A ladder of bounds on the lowest ¹A₁, ³A₁ and ³E levels of BH₃⁶⁺ (right-angled pyramid, R = 1.25 bohr)

Two electrons move in the continuum around fixed nuclei: H(1), H(2) and H(3) are each a distance R from B, in three perpendicular directions, where R = 1.25. In atomic units Ĥ = h₁ + h₂ + 1/r₁₂, with h = −∇²/2 − 5/r_B − 1/r_H(1) − 1/r_H(2) − 1/r_H(3). Energies omit the nuclear repulsion, 3·5/1.25 + 3·1/1.768 ≈ 13.697. The point group is C3v, with B at (0, 0, −0.27), H(1) at (1.02, 0, 0.45), H(2) at (−0.51, 0.88, 0.45) and H(3) at (−0.51, −0.88, 0.45). In each of the sectors ¹A₁ (totally symmetric), ³A₁ and ³E (transforming like x), the levels are E₀ ≤ E₁ ≤ …, with each multiplet counted once. Enclose E₀.

Bounds are rounded outwards (lower ones and ρ down, upper ones up). Percentage gaps come from the printed numbers.

The simplest bound unites the centres. With the hydrogen-like g_A = −∇²/2 − 8/r_A, h = (5/8)g_B + (1/8)g_H(1) + (1/8)g_H(2) + (1/8)g_H(3), so dropping the repulsion and filling each g's shells gives at least −64 for singlets (1s²) and −40 for triplets (1s 2s). The states of h below −1.47 are counted by the eigenvalues above 1 of its Birman–Schwinger kernel. Expanding that in 2024 Sturmians, with a bound on the rest, shows that eigenvalue number 31 is at most 0.956, so there are only 30: 11×a₁ + 9×e + a₂. Gaussian orbitals |i⟩ approximate those, and 3×a₁ + 2×e more allow for correlation. Bounds on their residuals prove h ≥ Σ eᵢ|i⟩⟨i| − 1.47(1 − P), where P projects on all 37. These are the main ones used below, with their radius about the centre of charge, their mean inverse distance from each kind of centre (which shows where they sit) and their e:

orbital | √⟨r²⟩ | ⟨1/r_B⟩ | ⟨1/r_H(1)⟩ | e
1a₁ | 0.435 | 5.00 | 0.80 | −14.908
2a₁ | 0.984 | 1.31 | 0.99 | −5.977
1e | 1.03 | 1.27 | 0.87 | −5.569
3a₁ | 1.23 | 1.35 | 0.63 | −4.930
2e | 1.5 | 0.85 | 0.84 | −3.532
4a₁ | 1.7 | 0.78 | 0.68 | −3.239
3e | 1.6 | 0.73 | 0.66 | −3.175
5a₁ | 1.9 | 0.77 | 0.63 | −3.033
4e | 2.1 | 0.68 | 0.52 | −2.806

¹A₁ has 14·15/2 (a₁⊗a₁) + 11·12/2 (e⊗e) + 1·2/2 (a₂⊗a₂) = 172 configurations. ³A₁ has 14·13/2 (a₁⊗a₁) + 11·10/2 (e⊗e) = 146 configurations. ³E has 14·11 (a₁⊗e) + 11·10/2 (e⊗e) + 11·1 (e⊗a₂) = 220 configurations. Without repulsion a configuration has its bare energy, the sum of its e. A state with an electron outside P is only known to lie above −14.908 − 1.47 = −16.378, a ceiling on every bound from these orbitals. Bazley's projection restores part of the repulsion: by Cauchy–Schwarz, 1/r₁₂ is at least the operator that is (Q r₁₂ Q)⁻¹ on a set Q of configurations and 0 elsewhere, so that replacement lowers every level.

Alone in Q, a configuration is lifted by 1/⟨r₁₂⟩, which is less than its true ⟨1/r₁₂⟩, while the others stay at their bare energies. The lowest few are:

sector | configuration | bare | ⟨r₁₂⟩ | bare + 1/⟨r₁₂⟩ | ⟨1/r₁₂⟩
¹A₁ | (1a₁)² | −14.908 − 14.908 = −29.816 | 0.4379 | −27.53 | 3.12
¹A₁ | 1a₁ 2a₁ | −14.908 − 5.977 = −20.885 | 1.054 | −19.94 | 1.29
¹A₁ | 1a₁ 3a₁ | −14.908 − 4.930 = −19.838 | 1.046 | −18.88 | 1.32
¹A₁ | 1a₁ 4a₁ | −14.908 − 3.239 = −18.147 | 1.707 | −17.56 | 0.781
³A₁ | 1a₁ 2a₁ | −14.908 − 5.977 = −20.885 | 1.095 | −19.97 | 1.07
³A₁ | 1a₁ 3a₁ | −14.908 − 4.930 = −19.838 | 1.086 | −18.92 | 1.10
³A₁ | 1a₁ 4a₁ | −14.908 − 3.239 = −18.147 | 1.717 | −17.56 | 0.724
³A₁ | 1a₁ 5a₁ | −14.908 − 3.033 = −17.941 | 1.818 | −17.39 | 0.684
³E | 1a₁ 1e | −14.908 − 5.569 = −20.477 | 1.040 | −19.52 | 1.15
³E | 1a₁ 2e | −14.908 − 3.532 = −18.440 | 1.483 | −17.77 | 0.812
³E | 1a₁ 3e | −14.908 − 3.175 = −18.083 | 1.619 | −17.47 | 0.720
³E | 1a₁ 4e | −14.908 − 2.806 = −17.714 | 1.962 | −17.20 | 0.642

With Q made of all configurations of the lowest orbitals (40 s in all), each sector's first two levels are bounded as follows:

orbitals | size of Q in ¹A₁ | E₀ ≥ | E₁ ≥ | size of Q in ³A₁ | E₀ ≥ | E₁ ≥ | size of Q in ³E | E₀ ≥ | E₁ ≥
1 | 1 | −27.533 | −20.885 | 0 | −20.885 | −19.838 | 0 | −20.477 | −18.440
2 | 3 | −27.490 | −19.911 | 1 | −19.973 | −19.838 | 0 | −20.477 | −18.440
4 | 4 | −27.485 | −19.904 | 1 | −19.973 | −19.838 | 2 | −19.513 | −18.440
5 | 7 | −27.451 | −19.901 | 3 | −19.968 | −18.905 | 3 | −19.509 | −18.440
8 | 13 | −27.443 | −19.876 | 7 | −19.949 | −18.902 | 9 | −19.493 | −18.083
13 | 25 | −27.427 | −19.848 | 16 | −19.930 | −18.897 | 26 | −19.464 | −17.741
18 | 44 | −27.416 | −19.845 | 31 | −19.927 | −18.868 | 50 | −19.462 | −17.737
30 | 112 | −27.403 | −19.831 | 91 | −19.918 | −18.857 | 144 | −19.452 | −17.716
33 | 134 | −27.401 | −19.829 | 111 | −19.917 | −18.857 | 175 | −19.451 | −17.694
37 | 172 | −27.128 | −19.745 | 146 | −19.875 | −18.804 | 220 | −19.408 | −17.679

For a normalized ψ of K symmetrized correlated Gaussians, λ = ⟨Ĥ⟩ is an upper bound and r = (Ĥ − λ)ψ is the residual. If λ < ρ ≤ E₁, then (Ĥ − E₀)(Ĥ − ρ) ≥ 0, which gives Temple's E₀ ≥ λ − ‖r‖²/(ρ − λ). Even with half its kinetic energy, h is certified to stay above −30. So with T the electrons' kinetic energy and any s > 0, Ĥ + c ≥ (T + s)/2 for c = 60 + s/2. Dividing the product by Ĥ + c discounts the residual's short wavelengths, and gives the weighted bound E₀ ≥ λ − μ(ρ + c)/(ρ − λ) for a certified μ ≥ 2⟨r|(T + s)⁻¹|r⟩. Both norms are rounded up far enough to cover the rounding of λ.

¹A₁ has ρ = −19.745, s = 20 and c = 70:

K | λ | ‖r‖² | μ | Temple's bound | weighted bound | seconds
2 | −26.315 | 299 | 1.10 | −71.9 | −34.730 | 0.2
4 | −26.709 | 207 | 0.294 | −56.5 | −28.831 | 0.3
8 | −26.829 | 97.7 | 0.0336 | −40.7 | −27.068 | 0.7
16 | −26.8419 | 36.0 | 0.00317 | −31.92 | −26.8644 | 1.7
32 | −26.84311 | 12.0 | 0.000221 | −28.54 | −26.84468 | 4.7
64 | −26.8431954 | 4.40 | 1.17×10⁻⁵ | −27.464 | −26.8432783 | 17
128 | −26.8431992 | 2.68 | 1.65×10⁻⁶ | −27.221 | −26.8432109 | 69

In the last row ρ − λ = 7.0981992, so the weighted bound subtracts 1.65×10⁻⁶·50.255/7.0981992 ≤ 0.0000117.

³A₁ has ρ = −18.804, s = 20 and c = 70:

K | λ | ‖r‖² | μ | Temple's bound | weighted bound | seconds
2 | −19.382 | 191 | 0.794 | −349.9 | −89.711 | 0.1
4 | −19.707 | 89.1 | 0.109 | −118.4 | −25.887 | 0.3
8 | −19.808 | 93.8 | 0.0845 | −113.3 | −24.117 | 0.8
16 | −19.847 | 45.6 | 0.0158 | −63.6 | −20.623 | 1.9
32 | −19.8545 | 19.0 | 0.00179 | −38.0 | −19.9418 | 5.9
64 | −19.85534 | 6.78 | 0.000134 | −26.31 | −19.86187 | 18
128 | −19.855395 | 3.00 | 1.66×10⁻⁵ | −22.71 | −19.856204 | 66

In the last row ρ − λ = 1.051395, so the weighted bound subtracts 1.66×10⁻⁵·51.196/1.051395 ≤ 0.000809.

³E has ρ = −17.679, s = 20 and c = 70:

K | λ | ‖r‖² | μ | Temple's bound | weighted bound | seconds
2 | −18.880 | 177 | 0.803 | −166.3 | −53.863 | 0.1
4 | −19.237 | 126 | 0.226 | −100.2 | −26.827 | 0.3
8 | −19.351 | 61.7 | 0.0514 | −56.3 | −20.960 | 0.7
16 | −19.377 | 39.4 | 0.0106 | −42.6 | −19.704 | 2.2
32 | −19.3823 | 15.5 | 0.00117 | −28.49 | −19.4183 | 6.2
64 | −19.38280 | 5.88 | 0.000168 | −22.84 | −19.38796 | 20
128 | −19.382879 | 3.27 | 2.78×10⁻⁵ | −21.31 | −19.383733 | 69

In the last row ρ − λ = 1.703879, so the weighted bound subtracts 2.78×10⁻⁵·52.321/1.703879 ≤ 0.000854.

Here are the lower bounds together. In brackets is each one's gap to the best upper bound, relative to the ionization energy (the ion's ground energy, from a separate trial function, less this level's upper bound: −14.904 + 26.843 = 11.939 for ¹A₁, −14.904 + 19.855 = 4.951 for ³A₁, −14.904 + 19.382 = 4.478 for ³E).

method | ¹A₁ | ³A₁ | ³E
united centres | −64 (311%) | −40 (407%) | −40 (460%)
bare | −29.816 (25%) | −20.885 (21%) | −20.477 (24%)
Bazley, one configuration | −27.533 (5.8%) | −19.973 (2.4%) | −19.516 (3.0%)
Bazley, 37 orbitals | −27.128 (2.4%) | −19.875 (0.40%) | −19.408 (0.56%)
Temple | −27.221 (3.2%) | −22.71 (58%) | −21.31 (43%)
weighted | −26.8432109 (0.000098%) | −19.856204 (0.016%) | −19.383733 (0.019%)
E₀ ∈ | [−26.8432109, −26.8431992] | [−19.856204, −19.855395] | [−19.383733, −19.382879]

³A₁ − ¹A₁ is in [6.9869952, 6.9878159], and the first row whose bound on ³A₁ proves that order is "bare". ³E − ¹A₁ is in [7.4594662, 7.4603319], and the first row whose bound on ³E proves that order is "bare". Adding at least 13.697 for the centres puts ¹A₁ above −13.147, at least 8.825 above separated ground-state B³⁺ + H⁺ + H⁺ + H⁺ (at most −(5 − 5/16)² ≤ −21.972, by a screened 1s² trial function). Adding at least 13.697 for the centres puts ³A₁ above −6.160, at least 6.840 above separated ground-state B⁴⁺ + H + H⁺ + H⁺ (−25/2 − 1/2 = −13). The lowest triplet is ³A₁, as the same methods give ³E ≥ −19.383733 and ³A₂ ≥ −16.471. The last trial functions have these means, which are not bounds (Σ runs over the electrons, and equivalent centres are averaged):

state | kinetic energy | r₁₂ | 1/r₁₂ | Σ1/r_B | Σ1/r_H(1)
¹A₁ | 21.996 | 0.483 | 2.811 | 9.365 | 1.608
³A₁ | 15.356 | 1.19 | 0.979 | 6.168 | 1.784
³E | 15.073 | 1.15 | 1.032 | 6.086 | 1.685